Ten neutrons in the 0i13/2 shell with a schematic force: bounds on the lowest I = 0 level

Ten neutrons occupy one j = 13/2 orbit, a finite basis of 14 states. In MeV,
H = −3 n₀ + n₂ − 2 n₄ + 2 n₈,
where n_J counts the pairs of angular momentum J = 0, 2, …, 12. Bound E, the lowest of the two levels with total spin I = 0.

Bounds are rounded outwards (lower ones down, upper ones up), and the certificate's collected terms down. Gaps and percentages come from the printed numbers.

⟨H⟩ depends only on the mean n_J ≥ 0, so minimizing it under any conditions that every state obeys bounds E from below. There are 10·9/2 = 45 pairs, so E ≥ 45·(−3) = −135. Written as a sum over pairs, I² fixes X = 6 n₂ + 20 n₄ + 42 n₆ + 72 n₈ + 110 n₁₀ + 156 n₁₂ at I(I + 1) + 10·8·j(j + 1) = 3900. These sum rules give −60.000, at n₀ = 20 and n₁₂ = 25.

The square of the rank-k multipole operator (k = 2, …, 13) can't be negative. Recoupled into pairs, it is G_k = 10 + 2 Σ R_k(J) n_J ≥ 0, with R_k(J) = −14{13/2 13/2 J; 13/2 13/2 k} (a 6j symbol). The four holes form pairs too. In a channel of w = 2J + 1 states, reordering the operators counts h_J = n_J + w(1 − 2·10/14) ≥ 0 of them, so n₀ ≥ 3/7, n₂ ≥ 15/7, n₄ ≥ 27/7, n₆ ≥ 39/7, n₈ ≥ 51/7, n₁₀ ≥ 9 and n₁₂ ≥ 75/7. With v particles unpaired (the seniority), the quasi-spin Casimir gives n₀ = (10 − v)(6 − v)/28. The levels divide into 1 with v = 0 and 1 with v = 4, so n₀ ≤ 15/7.

Of these 20 inequalities the minimum violates twelve. Each step imposes the violated one that raises the bound most. Only the closest runners-up are named, and bounds come from the unrounded minima.
1. G₃ = 10 − (48620 n₀ + 31603 n₂ + 2105 n₄ − 19994 n₆ − 16654 n₈ + 10725 n₁₀ + 17303 n₁₂)/24310 is −47.8 there. Imposing G₃ ≥ 0 gives E ≥ −33.125, at n₄ ≈ 16.56, n₆ ≈ 7.61 and n₁₂ ≈ 20.83. In its place, n₈ ≥ 51/7 would give −33.660, G₉ (which was −31) would give −35.726 and G₁₃ (which was −30) would give −42.792.
2. Imposing n₂ ≥ 15/7 gives E ≥ −21.712, at n₂ = 15/7, n₄ ≈ 11.93, n₆ ≈ 10.32 and n₁₂ ≈ 20.61. In its place, n₈ ≥ 51/7 would give −21.775, G₄ (which was −25) would give −22.875 and G₁₂ (which was −9.8) would give −26.337.
3. Imposing n₈ ≥ 51/7 gives E ≥ −10.361, at n₂ = 15/7, n₄ ≈ 13.54, n₆ ≈ 3.03, n₈ = 51/7 and n₁₂ ≈ 19.00. In its place, G₄ (which was −23) would give −12.549.
4. G₄ = 10 + (7956 n₀ + 3519 n₂ − 2263 n₄ − 3006 n₆ + 1494 n₈ + 2349 n₁₀ − 3861 n₁₂)/3978 is −13.8 there. Imposing G₄ ≥ 0 gives E ≥ −4.787, at n₂ = 15/7, n₄ ≈ 10.75, n₆ ≈ 2.47, n₈ = 51/7, n₁₀ ≈ 9.64 and n₁₂ ≈ 12.72. In its place, n₁₀ ≥ 9 would give −5.156.
5. G₉ = 10 − (193154 n₀ − 96577 n₂ + 74727 n₄ − 68471 n₆ + 59179 n₈ + 38051 n₁₀ + 2171 n₁₂)/96577 is −2.97 there. Imposing G₉ ≥ 0 gives E ≥ −2.114, at n₀ ≈ 1.57, n₂ = 15/7, n₄ ≈ 7.06, n₆ ≈ 5.72, n₈ = 51/7, n₁₀ ≈ 7.16 and n₁₂ ≈ 14.06. In its place, n₆ ≥ 39/7 would give −2.237.
6. Imposing n₁₀ ≥ 9 gives E ≥ −1.324, at n₀ ≈ 0.485, n₂ = 15/7, n₄ ≈ 8.29, n₆ ≈ 4.99, n₈ = 51/7, n₁₀ = 9 and n₁₂ ≈ 12.80.
7. Imposing n₆ ≥ 39/7 gives E ≥ −0.853, at n₀ ≈ 1.19, n₂ = 15/7, n₄ ≈ 7.00, n₆ = 39/7, n₈ = 51/7, n₁₀ = 9 and n₁₂ ≈ 12.81. In its place, G₆ (which was −0.62) would give −1.218.
Now all 20 hold, and G₃ and G₄ are no longer tight. For a certificate, subtract the conditions with rounded multipliers, collect terms, and give all 45 pairs the lowest coefficient:
H ≥ H − 2.035 h₂ − 3.315 h₈ − 0.6326 G₉ − 0.7507 h₁₀ − 0.8153 h₆ − 0.01121 (X − 3900)
≥ 77.20454 − 1.73480 n₀ − 1.73486 n₂ − 1.73473 n₄ − 1.73462 n₆ − 1.73449 n₈ − 1.73456 n₁₀ − 1.73454 n₁₂
≥ 77.20454 − 45·1.73486 ≥ −0.865. The unrounded certificate, which isn't printed, proves the stronger −0.853.
Leaving out one group at a time, the linear program falls to −9.460 without the hole pairs and to −1.526 without the odd-rank G_k, and can spare seniority or the even-rank G_k.

Trial states in this sector bound E from above. The one of seniority 0, with n_J ≈ 2.14, 2.38, 4.29, 6.19, 8.10, 10.00, 11.90, gives E ≤ 3.572. One of greatest G₂, with n_J ≈ 1.58, 2.14, 5.84, 6.37, 7.35, 9.02, 12.70, gives E ≤ 0.446. The best I = 0 vector in 55 determinants (20 ms), with n_J ≈ 1.45, 2.16, 6.02, 6.35, 7.31, 9.00, 12.71, gives E ≤ 0.398. The best vector's excess of 1.263 MeV over −0.865 comes from the certificate's terms (multiplier times value in the unrounded state), led by 0.8153·0.775 for h₆ (50%), 0.6326·0.786 for G₉ (39%), 3.315·0.0285 for h₈ (7%) and 2.035·0.0128 for h₂ (2%). The other 2% is rounding and smaller terms.

For O of the form a†a†a† (T1) or a†a†a (T2), the three-body terms of O†O + OO† ≥ 0 cancel, which leaves 34 matrix conditions on the n_J, of size ≤ 7. Step 7 violates twelve, above all T2 at rank 23/2. That one implies −126 n₀ + 49 n₂ − 75 n₄ + 119 n₆ − 33 n₈ − 13 n₁₀ + 13 n₁₂ ≥ 0, where step 7 has −98, and this cut alone gives −0.189. With all 34, a minimum (uncertified) has n_J ≈ 1.63, 2.14, 5.85, 6.35, 7.29, 9.00, 12.75.
conditions | E ≥ | gap | time
sum rules | −60.000 | 710% | <1 ms
linear program | −0.853 | 15% | 2 ms
+ T1 | −0.853 | 15% | 30 ms
+ T2 | 0.135 | 3.1% | 80 ms
Gaps to the upper bound are shares of the 8.503 MeV of binding below 8.901, the mean energy of all states. So 0.135 ≤ E ≤ 0.398 MeV, with the lower bound from the T2 row, whose own certificate isn't printed.

Nearby spins have these numbers of levels, two lower bounds and upper bound.
I | levels | linear program | + T1, T2 | E ≤
0 | 2 | −0.853 | 0.135 | 0.398
2 | 4 | −0.732 | 0.407 | 3.393
3 | 1 | −0.022 | 2.261 | 7.349
4 | 5 | −0.526 | 0.544 | 5.058
5 | 3 | 0.268 | 2.408 | 7.062
6 | 5 | −0.202 | 0.763 | 3.824
7 | 3 | 0.686 | 2.622 | 6.226
8 | 6 | 0.239 | 1.131 | 4.228
The ground state lies at or below 0.398. Run on all 19 possible spins, listed or not, the linear program leaves I = 0, 2, 3, 4, 5, 6 or 8 for it, the least bound among the rest being 0.686 at I = 7. Adding T1 and T2 proves that I = 0, the least bound among the rest being 0.407 at I = 2.